Ground state of 19 particles with the Yukawa repulsion exp(−r)/r on a prolate spheroid

19 identical classical particles lie on the spheroid ρ² + (z/3)² = 1 (ρ is the distance from the z axis). Each of the 171 pairs adds v = exp(−r)/r, with r the straight-line distance. Enclose the lowest energy E₀ over all configurations.

Bounds are rounded outwards (lower ones down, upper ones up). Gaps come from the printed bounds.

The tangent in r² at r = 4.36 gives v ≥ 0.010785 − 0.0004132r² (rounded outwards). All points lie in a ball of squared radius 9, so Σ_pairs r² ≤ 3249, and E₀ ≥ 0.5. A regular 19-gon at ρ = 1 has the distances 0.329, 0.649, 0.952, 1.228, 1.471, 1.674, 1.832, 1.939, 1.993. Unrounded, they give v = 2.19, 0.804, 0.406, 0.238, 0.156, 0.112, 0.0874, 0.0742, 0.0684, so E₀ ≤ 78.6.

The best of 600 numerical descents (point group C2), with its particles grouped by place on the meridian, and with distances and energies from the unrounded positions:
particles | ρ | z | azimuths φ (°) | nearest r | Σv within
1 | 0.049 | 2.996 | 139 | 1.011 | 0
3 | 0.66 to 0.76 | 1.97 to 2.26 | 0 110 229 | 1.01 to 1.19 | 0.720
3 | 0.9 to 0.94 | 1.04 to 1.29 | 33 181 299 | 1.27 to 1.33 | 0.408
2 | 0.99 | 0.32 to 0.45 | 112 245 | 1.27 to 1.29 | 0.089
1 | 1 | 0 | 326 | 1.332 | 0
2 | 0.99 | −0.45 to −0.32 | 47 179 | 1.27 to 1.29 | 0.089
3 | 0.9 to 0.94 | −1.29 to −1.04 | 110 258 352 | 1.27 to 1.33 | 0.408
3 | 0.66 to 0.76 | −2.26 to −1.97 | 62 182 292 | 1.01 to 1.19 | 0.720
1 | 0.049 | −2.996 | 153 | 1.011 | 0
Pairs between rows add 11.879. The total, verified and rounded up, gives E₀ ≤ 14.313.

Let K(x, x′) = Σ_m K_m(s, s′) cos m(φ − φ′), s being the place on the meridian. If each K_m is a positive semidefinite form in a few functions of s, then Σ_ij K, with i = j included, is a sum of squares. Subtracting it and sharing the one-body terms among the pairs gives E₀ ≥ 171 min [v − 2K(x, x′) + W(x) + W(x′)] with W = −K(x, x)/18. With functions adapted to the trial configuration above, a semidefinite program picks K at sampled positions, and the minimum is then bounded rigorously on small cells that cover all positions. Its dual, the relaxed optimum, is a pair distribution that no configuration need have. The table gives its (uncertified) particle count and mean z in zones cut midway between the rows above, omitting zones with under 0.01 and merging neighbours whose means nearly coincide. Gaps are relative to 19a|v′(a)| = 9.54, with a = 1.27 the median nearest distance.
functions for m = 0, 1, … | relaxed optimum | lower bound | gap | seconds
6 3 | 2.25 at 2.99, 2.49 at 1.84, 4.8 at 0.69, 0.01 at ≈0, 3.63 at −0.68, 1.54 at −1, 2.08 at −1.93, 2.2 at −2.99 | 10.56 | 39% | 4.6
8 5 2 | 1.68 at 2.98, 2.26 at 1.82, 2.45 at 1.51, 2.41 at 0.36, 1.38 at ≈0, 2.43 at −0.36, 2.04 at −1.48, 2.67 at −1.79, 1.68 at −2.97 | 12.86 | 15% | 5.3
10 8 6 3 1 | 1.35 at 2.99, 3.46 at 1.95, 1.78 at 1, 2.91 at 0.47, 0.01 at 0.01, 2.93 at −0.48, 1.75 at −1, 3.46 at −1.95, 1.35 at −2.99 | 14.069 | 2.6% | 5.8
13 12 10 8 5 3 | 1.01 at 3, 2.99 at 2.14, 2.96 at 1.15, 1.93 at 0.42, 1.21 at ≈0, 1.94 at −0.42, 2.97 at −1.15, 2.99 at −2.14, 1 at −3 | 14.249 | 0.67% | 12
13 12 12 12 11 8 6 3 | 1.01 at 3, 3 at 2.13, 2.9 at 1.16, 1.98 at 0.43, 1.17 at 0.01, 2.03 at −0.42, 2.91 at −1.15, 3 at −2.14, 1 at −3 | 14.254 | 0.62% | 18

Of the best kernel's gap of 0.059 (with shares from unrounded values), 19% is the trial's Σ_ij K, led by m = 2 (9%) and m = 1 (6%). Passing from sampled positions to whole cells loses 46%, and the rest is pairs above the minimum.

The number n of particles with |z| < 3 cos(15π/32) ≈ 0.294 is 1 in the trial and 1.79 in the best kernel's relaxed optimum. Adding up the table's zones by their means would give 1.17, but the cut runs through a zone. Once n is fixed, pairs with two, one or no particles there can have separate minima. For n = 1 a new kernel gives 18 × 0.083324 + 153 × 0.083342 ≥ 14.251. One more kernel is made for n = 0 and one for n = 2 to 19 together (27 s in all), and each n takes the best bound from any kernel, the earlier ones included:
n | E, at least
0 to 8 | 14.254
9 | 14.255
10 | 14.256
11 | 14.257
12 | 14.259
13 | 14.260
14 | 14.262
15 | 14.264
16 | 14.266
17 | 14.268
18 | 14.270
19 | 14.275
No value of n is ruled out. In all, 14.254 ≤ E₀ ≤ 14.313, a gap of 0.62% against the tangent's 145%.